3 to 13 fermions held together by a power-law potential

N identical fermions move in the three-dimensional continuum at zero total momentum, with H = Σpᵢ²/2m + Σv(rᵢⱼ) over all pairs and v(r) = −1/√r. Units are ħ = m = 1. All have the same spin. Bound the bottom E of the spectrum for N = 3, 5, 9 and 13.

Bounds are rounded outwards (lower ones down, upper ones up), with each boson energy in the summary rounded up. Gaps come from the printed numbers.

Pairs. At zero total momentum H is the sum over pairs of ap² + v with a = 2/N (Hall–Post), so an even pair is above that operator's lowest even level, and an odd pair above its lowest odd one (0 if there is none). Here every pair is odd.
Stars. H is also half the sum, over each choice of a central particle, of the others moving independently around it in ap² + v with a = 1/(N − 1) (Lévy-Leblond). They must fill its levels by Pauli's rule. Let Fₙ be the sum of the lowest n states; labels such as 1p count the levels within a partial wave. A spin state with n particles then contributes [(N − n)Fₙ + nFₙ₋₁]/2.
Upper bounds come from determinants of oscillator orbitals, the lowest being exp(−r²/2s), filled in the order x, y, z, xx, xy, xz, yy, …. With Q quanta, their internal kinetic energy is (Q + (3/2)(N − 1))/2s, and their potential energy is a sum of Talmi integrals Iₖ, the means of v in the densities r²ᵏ exp(−r²/2s). As v is concave in r², any tangent α + λr² lies above it, and that solvable problem bounds E from the same side (envelope theory).

N = 3. At a = 2/3 the even and odd levels are at least −0.5015 and −0.3281. So E ≥ 3 × (−0.3281) ≥ −0.985. At a = 1/2 the lowest states are at or above −0.5519 (1s) and −0.3612 (1p ×3), so E ≥ 1.5 F₂ = 1.5 × (−0.9131) ≥ −1.370. The determinant has Q = 2 and ⟨H⟩ = 2.5/s + 3I₁. At s = 7.76, I₀, I₁, … ≈ −0.5153, −0.4294, so ⟨H⟩ ≈ 0.322 − 1.288 and E ≤ −0.966. The tangent at r = 6.52 has α ≈ −0.4895 and λ ≈ 0.002303, so E ≤ 3α + 5√(6λ) ≤ −0.880.

N = 5. At a = 2/5 the even and odd levels are at least −0.5946 and −0.3890. So E ≥ 10 × (−0.3890) ≥ −3.890. At a = 1/4 the lowest states are at or above −0.6954 (1s) and −0.4550 (1p ×3), so E ≥ 2.5 F₄ = 2.5 × (−2.0604) ≥ −5.151. The determinant has Q = 5 and ⟨H⟩ = 5.5/s + (81/8)I₁ − (11/4)I₂ + (21/8)I₃. At s = 4.56, I₀, I₁, … ≈ −0.58854, −0.49045, −0.44141, −0.40988, so ⟨H⟩ ≈ 1.2061 − 4.8279 and E ≤ −3.621. The tangent at r = 5.27 has α ≈ −0.5445 and λ ≈ 0.003921, so E ≤ 10α + 11√(10λ) ≤ −3.266.

N = 9. At a = 2/9 the even and odd levels are at least −0.7232 and −0.4732. So E ≥ 36 × (−0.4732) ≥ −17.04. At a = 1/8 the lowest states are at or above −0.8761 (1s), −0.5733 (1p ×3), −0.5265 (2s) and −0.4431 (1d ×5), so E ≥ 4.5 F₈ = 4.5 × (−4.4518) ≥ −20.04. The determinant has Q = 13 and ⟨H⟩ = 12.5/s + (131/4)I₁ − 16I₂ + (77/4)I₃. At s = 2.56, I₀, I₁, … ≈ −0.67992, −0.56660, −0.50994, −0.47352, so ⟨H⟩ ≈ 4.883 − 19.512 and E ≤ −14.62. The tangent at r = 4.22 has α ≈ −0.6085 and λ ≈ 0.006834, so E ≤ 36α + 25√(18λ) ≤ −13.13.

N = 13. At a = 2/13 the even and odd levels are at least −0.8175 and −0.5349. So E ≥ 78 × (−0.5349) ≥ −41.73. At a = 1/12 the lowest states are at or above −1.0029 (1s), −0.6562 (1p ×3), −0.6026 (2s), −0.5072 (1d ×5) and −0.4804 (2p ×3), so E ≥ 6.5 F₁₂ = 6.5 × (−7.0709) ≥ −45.97. The determinant has Q = 24 and ⟨H⟩ = 21/s + (1121/16)I₁ − (961/16)I₂ + (1441/16)I₃ − (739/16)I₄ + (193/8)I₅. At s = 1.88, I₀, I₁, … ≈ −0.73448, −0.61207, −0.55086, −0.51151, −0.48309, −0.46114, so ⟨H⟩ ≈ 11.170 − 44.677 and E ≤ −33.50. The tangent at r = 3.85 has α ≈ −0.6371 and λ ≈ 0.008596, so E ≤ 78α + 42√(26λ) ≤ −29.83.

Summary. The first bound puts every pair in the even level. The gap is between the best lower bound and the upper one, relative to the size of the lower bound.
N | no Pauli rule | parity | stars | upper bound | gap
3 | −1.505 | −0.985 | −1.370 | −0.966 | 1.9% (parity)
5 | −5.946 | −3.890 | −5.151 | −3.621 | 6.9% (parity)
9 | −26.04 | −17.04 | −20.04 | −14.62 | 14% (parity)
13 | −63.77 | −41.73 | −45.97 | −33.50 | 20% (parity)
Subtracting the energy of a Gaussian state of as many bosons proves that antisymmetry costs at least −0.985 + 1.460 = 0.475 for N = 3, −3.890 + 5.772 = 1.882 for N = 5, −17.04 + 25.27 = 8.23 for N = 9 and −41.73 + 61.91 = 20.18 for N = 13.